A quantum dot of 17 unit cubes in three layers

Layer 1:
· · · A B ·
· · · C · ·
· · D · · ·
· E F · · ·

Layer 2:
· · · · · ·
· G H I · ·
J K L M N O
· · · · · ·

Layer 3:
· · · · · ·
· · · · · ·
· · P Q · ·
· · · · · ·

Layers are stacked along z, with x to the right and y up the page. Bound the lowest eigenvalue λ of the continuum −∇² in the union of A to Q, with ψ = 0 on its surface. Is the seven-point finite-difference eigenvalue a bound here?

Bounds are rounded outwards (lower ones down, upper ones up). Gaps come from the printed bounds.

Enlarging the dot lowers λ, so the enclosing 6×4×3 box gives λ ≥ π²(1/36 + 1/16 + 1/9) ≥ 1.987. The ball of the same volume 17, with a radius just under 1.5951, lies lower too (Faber–Krahn), so λ ≥ π²/1.5951² ≥ 3.879. Along a wall-to-wall chord of length ℓ, the kinetic energy is at least π²/ℓ² per unit probability. Summed over the axis-parallel chords through a point, 1/ℓ² is 1/36 + 1/9 + 1/4 = 7/18 in L; 1/36 + 1/4 + 1/4 = 19/36 in M; 1/9 + 1/4 + 1/4 = 11/18 in I; 1/36 + 1/4 + 1 = 23/18 in K; 1/9 + 1/4 + 1 = 49/36 in D, G, H and P; 1/4 + 1/4 + 1 = 3/2 in A, C, F and Q; and no less in B, E, J, N and O. So λ ≥ 7π²/18 ≥ 3.838.

A plane section, which costs at least its own lowest level (certified separately), can replace two of the chords. Each cube then pays for its section and for the chord normal to it.

normal | sections and their lower bounds | a cheapest cube | λ ≥
x | DFHLP 7.68; ACIMQ 8.12; GK 12.33; B, E, J, N, O 19.73 | L: 7.68 + π²/36 | 7.95
y | DJKLMNOPQ 4.14; CGHI 9.35; AB, EF 12.33 | D: 4.14 + π²/4 | 6.60
z | GHIJKLMNO 3.43; ABC, DEF 9.58; PQ 12.33 | L: 3.43 + π²/9 | 4.52

The inscribed 3×2×1 box GHIKLM gives λ ≤ 49π²/36 ≤ 13.44. A better trial state mixes the normalized ground states of four boxes, each extended by zero: u₁ on GHIKLM (3×2×1, level 13.44), u₂ on LMPQ (2×1×2, level 14.81), u₃ on DLP (1×1×3, level 20.84) and u₄ on CI (1×1×2, level 22.21). Where they overlap, (∫uᵢuⱼ, ∫∇uᵢ·∇uⱼ) is (0.291, 1.77) for u₁u₂; (0.307, 1.44) for u₁u₃; (0.129, 0.779) for u₁u₄; (0.486, 6.54) for u₂u₃. These are rounded to the safe side, and ψ = 10u₁ + 6u₂ + 2u₃ + u₄ has ∫ψ² ≥ 202.444 and ∫|∇ψ|² ≤ 2425.27, so λ ≤ 11.98.

Hersch's method gives each shared face its own number p, and adds p∫ψ² over that face to the energy on one side and −p∫ψ² on the other, which changes nothing in total. Each cube then separates into intervals with these Robin coefficients at their ends (∞ at walls), and λ is at least the lowest cube's level. The table gives each interval's two coefficients and its ground state, with rounded constants and coordinates measured within the cube, and adds up the exact levels, each rounded down.

cube | x ends: ground state | y | z | level ≥
A | (∞, 3.2): sin(2.48x) | (−2.6, ∞): sinh(2.57(1−y)) | (∞, ∞): sin(πz) | 6.15 − 6.61 + 9.86 = 9.40
B | (−3.2, ∞): sinh(3.19(1−x)) | (∞, ∞): sin(πy) | (∞, ∞): sin(πz) | −10.18 + 9.86 + 9.86 = 9.54
C | (∞, ∞): sin(πx) | (∞, 2.6): sin(2.40y) | (∞, −2.5): sinh(2.46z) | 9.86 + 5.74 − 6.08 = 9.52
D | (∞, ∞): sin(πx) | (2.6, ∞): sin(2.40(1−y)) | (∞, −2.5): sinh(2.46z) | 9.86 + 5.74 − 6.08 = 9.52
E | (∞, −3.2): sinh(3.19x) | (∞, ∞): sin(πy) | (∞, ∞): sin(πz) | −10.18 + 9.86 + 9.86 = 9.54
F | (3.2, ∞): sin(2.48(1−x)) | (∞, −2.6): sinh(2.57y) | (∞, ∞): sin(πz) | 6.15 − 6.61 + 9.86 = 9.40
G | (∞, −1.3): sinh(0.978x) | (−0.8, ∞): sin(0.759(1−y)) | (∞, ∞): sin(πz) | −0.96 + 0.57 + 9.86 = 9.47
H | (1.3, −0.3): sin(0.674x + 0.48) | (−1.3, ∞): sinh(0.978(1−y)) | (∞, ∞): sin(πz) | 0.45 − 0.96 + 9.86 = 9.35
I | (0.3, ∞): sin(1.74(1−x)) | (−0.7, ∞): sin(0.921(1−y)) | (2.5, ∞): sin(2.38(1−z)) | 3.03 + 0.84 + 5.66 = 9.53
J | (∞, −3.2): sinh(3.19x) | (∞, ∞): sin(πy) | (∞, ∞): sin(πz) | −10.18 + 9.86 + 9.86 = 9.54
K | (3.2, −2.1): sinh(2.09x + 0.78) | (∞, 0.8): sin(1.96y) | (∞, ∞): sin(πz) | −4.36 + 3.83 + 9.86 = 9.33
L | (2.1, 0.5): sin(1.35x + 0.57) | (∞, 1.3): sin(2.12y) | (2.5, 1.8): cos(1.76z − 0.96) | 1.82 + 4.49 + 3.08 = 9.39
M | (−0.5, 3.2): sin(0.754(1−x) + 0.23) | (∞, 0.7): sin(1.92y) | (∞, 1.8): sin(2.25z) | 0.56 + 3.68 + 5.04 = 9.28
N | (−3.2, 3.2): exp(−3.2x) | (∞, ∞): sin(πy) | (∞, ∞): sin(πz) | −10.24 + 9.86 + 9.86 = 9.48
O | (−3.2, ∞): sinh(3.19(1−x)) | (∞, ∞): sin(πy) | (∞, ∞): sin(πz) | −10.18 + 9.86 + 9.86 = 9.54
P | (∞, 0.1): sin(1.63x) | (∞, ∞): sin(πy) | (−1.8, ∞): sinh(1.68(1−z)) | 2.66 + 9.86 − 2.82 = 9.70
Q | (−0.1, ∞): sin(1.50(1−x)) | (∞, ∞): sin(πy) | (−1.8, ∞): sinh(1.68(1−z)) | 2.26 + 9.86 − 2.82 = 9.30

Hence λ ≥ 9.28, set by M, which beats the planes' 7.95. Subdividing tightens this. Each row below uses the optimal p on its grid for the lower bound, and Rayleigh–Ritz with piecewise triquadratic functions for the upper one. Graded parts grow as 1:3:5 from both ends.

parts per side | numbers p | functions | lower | upper | gap/upper | time
1 | 19 | 39 | 9.41 | 10.98 | 14% | 10 ms
2 equal | 280 | 639 | 9.79 | 10.77 | 9.1% | 50 ms
4 equal | 2752 | 6783 | 10.18 | 10.66 | 4.5% | 0.5 s
4 graded | 2752 | 6783 | 10.31 | 10.63 | 3.0% | 0.6 s
6 graded | 9864 | 24959 | 10.44 | 10.61 | 1.6% | 4.2 s

On a box, the seven-point Laplacian always underestimates λ. On this region it gives, in floating point:

spacing | inner points | eigenvalue | verdict
1/2 | 39 | 10.47 | inside the enclosure
1/3 | 218 | 10.82 | too high
1/4 | 639 | 10.85 | too high
1/6 | 2615 | 10.81 | too high
1/8 | 6783 | 10.76 | too high

So it is not a lower bound here.